Weighted clusters for the spin-1 Heisenberg model on the square-kagome lattice with the short diagonals of its octagons, J = (0.4, 1, −1, 0.8)

Spins 1 sit on the infinite square-kagome lattice with the short diagonals of its octagons. Its 2D cell has six sites (A1, A2, B1 to B4), and B2(1,0) is B2 shifted by (1,0) cells. Each cell's 20 bonds form four symmetry classes:
class 1, J₁ = 0.4: A1–B1, A1–B2, A1–B3, A1–B4, A2–B1, A2–B2(1,0), A2–B3(1,−1), A2–B4(0,−1) (making a connected net)
class 2, J₂ = 1: B1–B2, B1–B4(0,−1), B2–B3(0,−1), B3–B4 (making squares)
class 3, J₃ = −1: A1–A2, A1–A2(−1,0), A1–A2(0,1), A1–A2(−1,1) (short diagonals, making a connected net)
class 4, J₄ = 0.8: B1–B2(1,0), B1–B4, B2–B3, B3–B4(−1,0) (short diagonals, making squares)
H = Σ J Sᵢ·Sⱼ counts each bond once, with ħ = 1. Bound the ground-state energy per site, e.

Bounds are rounded outwards (lower ones down, upper ones up). Gaps and percentages come from the printed numbers.

Let c₁, c₂, c₃, c₄ be the means of ⟨S·S⟩ over each class. Then e = (8/15)c₁ + (2/3)c₂ − (2/3)c₃ + (8/15)c₄. Adding angular momenta shows −c₃ ≥ −1 on a bond, 2c₂ + 2c₄ ≥ −5 on a four-arm star (B1, B2, B4, B2(1,0), B4(0,−1)), 2c₁ + c₄ ≥ −3 on a triangle (A1, B1, B4) and 2c₁ + c₂ ≥ −3 on a triangle (A1, B1, B2). Multiplying by 2/3, 7/30, 1/15 and 0.2 and summing gives e ≥ −2.6334.

Any state bounds e from above. These repeat a unit along the given cell vectors, perhaps with commuting or disjoint gates on top, so that interval arithmetic can evaluate them on the infinite lattice.
optimized unit | repeated by | e ≤
six unentangled spins | (1,0) (0,1) | −1.8962
six spins with 20 commuting gates exp(−iθSᶻSᶻ), one a bond, in local axes | (1,0) (0,1) | −2.0597
two 10-site and one 4-site cluster | (2,0) (0,2) | −2.0275
two 10-site and one 4-site cluster joined by six 3-site and three 2-site gates | (2,0) (1,−2) | −2.0680

For Anderson's cluster bound, spread one cell's total couplings, 3.2 for c₁, 4 for c₂, −4 for c₃ and 3.2 for c₄, over the matching terms in a cluster, to make an operator W. Averaged over its symmetry copies, ⟨W⟩ = 6e in the ground state, so e ≥ λ/6 for its lowest eigenvalue λ. The weights can be tuned, and other terms added with weights that cancel over equivalent places, since neither changes that average. These are five of 34 clusters tried with tuned weights, each the best trade-off of bound and simplicity in its size range, except IV, picked as a weaker contrast:
I, a class-1 bond with four of its nine neighbours: A1, B1, B2, A2, B4(0,−1), B4
II, B1 with its six neighbours: B1, A1, A2, B2, B4(0,−1), B4, B2(1,0)
III, B1 with its six neighbours and one further site: B1, B2, B4(0,−1), B3(0,−1), A1, A2, B4, B2(1,0)
IV, a class-3 bond with six of its 13 neighbours: A1, A2, B2, B4(0,−1), B3, B3(1,−1), B4, B2(1,0)
V, B1 with its six neighbours and three further sites: B1, B2, B4(0,−1), B3(0,−1), A1, A2, B4, B2(1,0), B3, B3(1,−1)

The table has certified lower bounds on e, with the number of free weights in brackets. The gap is from a row's best bound to the best trial state's energy, relative to that energy's magnitude, 2.0680.
cluster | sites | bonds by class | equal weights | tuned weights | added pair terms | added four-site terms | gap | seconds
I | 6 | 5+2+1+1 | −2.5158 | −2.3250 (5) | −2.3190 (12) | −2.3183 (18) | 12% | 0.3
II | 7 | 6+2+1+2 | −2.4486 | −2.2107 (2) | −2.2066 (4) | none free | 6.7% | 0.2
III | 8 | 6+4+1+2 | −2.5016 | −2.2094 (3) | −2.2050 (10) | −2.2042 (16) | 6.6% | 1
IV | 8 | 6+2+1+2 | −2.7484 | −2.5102 (2) | −2.5048 (4) | none free | 21% | 0.5
V | 10 | 8+6+1+4 | −2.2904 | −2.2066 (6) | −2.1995 (22) | not run | 6.4% | 21
On V, tuned weights close 38% of the gap from −2.2904 and added pair terms 3.2%. The 7 sites of II beat the 8 of IV by 0.2982.

Number the sites of II from 1 to 7. Each row's terms share its weight evenly.
for | terms | equal weight | mean in a ground state of that W | tuned weight
c₁ | 1–2, 1–3 | 16/15 | 0.992 | 1.76
c₁ | 2–4, 3–5 | 16/15 | −1.282 | 0.82
c₁ | 2–6, 3–7 | 16/15 | −1.333 | 0.62
c₂ | 1–4, 1–5 | 4 | −1.304 | 4
c₃ | 2–3 | −4 | 0.987 | −4
c₄ | 1–6, 1–7 | 3.2 | −1.185 | 3.2
Equal weights let c₁ be −1.333 on 2–6 but 0.992 on the equivalent 1–2. Tuning gives these two terms the weights 0.31 and 0.88, and both means become −0.158 in a mixture of the tuned W's lowest states. For total Sᶻ = 2, 3, 4, 5, 6, W's lowest levels are −13.2657, −13.2657, −13.2657, −13.1748, −4.2356, and no other sector goes below the least of them. With these rounded weights, interval Cholesky factorization proves W ≥ −13.2658, so e ≥ −2.2110. The table's −2.2107 comes from a separate certificate, with the weights tuned to seven decimals.

That optimum still tells apart operators that the lattice makes equivalent. Added terms equalize the set below.
added terms | mean beforehand | weight
(S·S)² on 1–2, 1–3 | 1.285 | 0.432
(S·S)² on 2–4, 3–5 | 1.213 | −0.227
(S·S)² on 2–6, 3–7 | 1.207 | −0.205
The six earlier weights are now 2.006, 0.694, 0.5, 4, −4, 3.2. With this rounding, W ≥ −13.2396, so e ≥ −2.2066, a gain of 0.0044.

The best lower bound is the table's entry for V with added pair terms, whose certificate isn't printed. So −2.1995 ≤ e ≤ −2.0680, which is 0.1718 to 0.3033 below the unentangled state's −1.8962.
uncertified mean | optimum of cluster V | best trial state | difference × coefficient in e
c₁ | −0.1696 | −0.1146 | 0.0293
c₂ | −1.2313 | −1.1939 | 0.0249
c₃ | 0.9988 | 0.9966 | 0.0015
c₄ | −1.1665 | −1.0249 | 0.0755
The last column adds up to 0.1312, which differs from cluster V's gap of 0.1315 owing to rounding.

Retuning cluster III, without added terms, at other values of J₄ gives these bounds, beside its uncertified means:
J₄ | e ≥ | c₁ | c₂ | c₃ | c₄
0.2 | −1.7962 | −0.26 | −1.33 | 1.00 | −0.80
0.4 | −1.9172 | −0.21 | −1.31 | 1.00 | −0.99
0.6 | −2.0575 | −0.18 | −1.28 | 1.00 | −1.10
1 | −2.3693 | −0.14 | −1.22 | 1.00 | −1.23
1.2 | −2.5357 | −0.13 | −1.18 | 1.00 | −1.27
1.6 | −2.8829 | −0.10 | −1.11 | 1.00 | −1.33
Used as a trial state at another J₄, the original ground state has energy e + ((2/3)c₄)(J₄ − 0.8), which can't be below that row's bound. Since e ≤ −2.0680, J₄ = 1.6 gives c₄ ≥ (−2.8829 + 2.0680)/(8/15) ≥ −1.528 and J₄ = 0.2 gives c₄ ≤ (−1.7962 + 2.0680)/(−0.4) ≤ −0.679.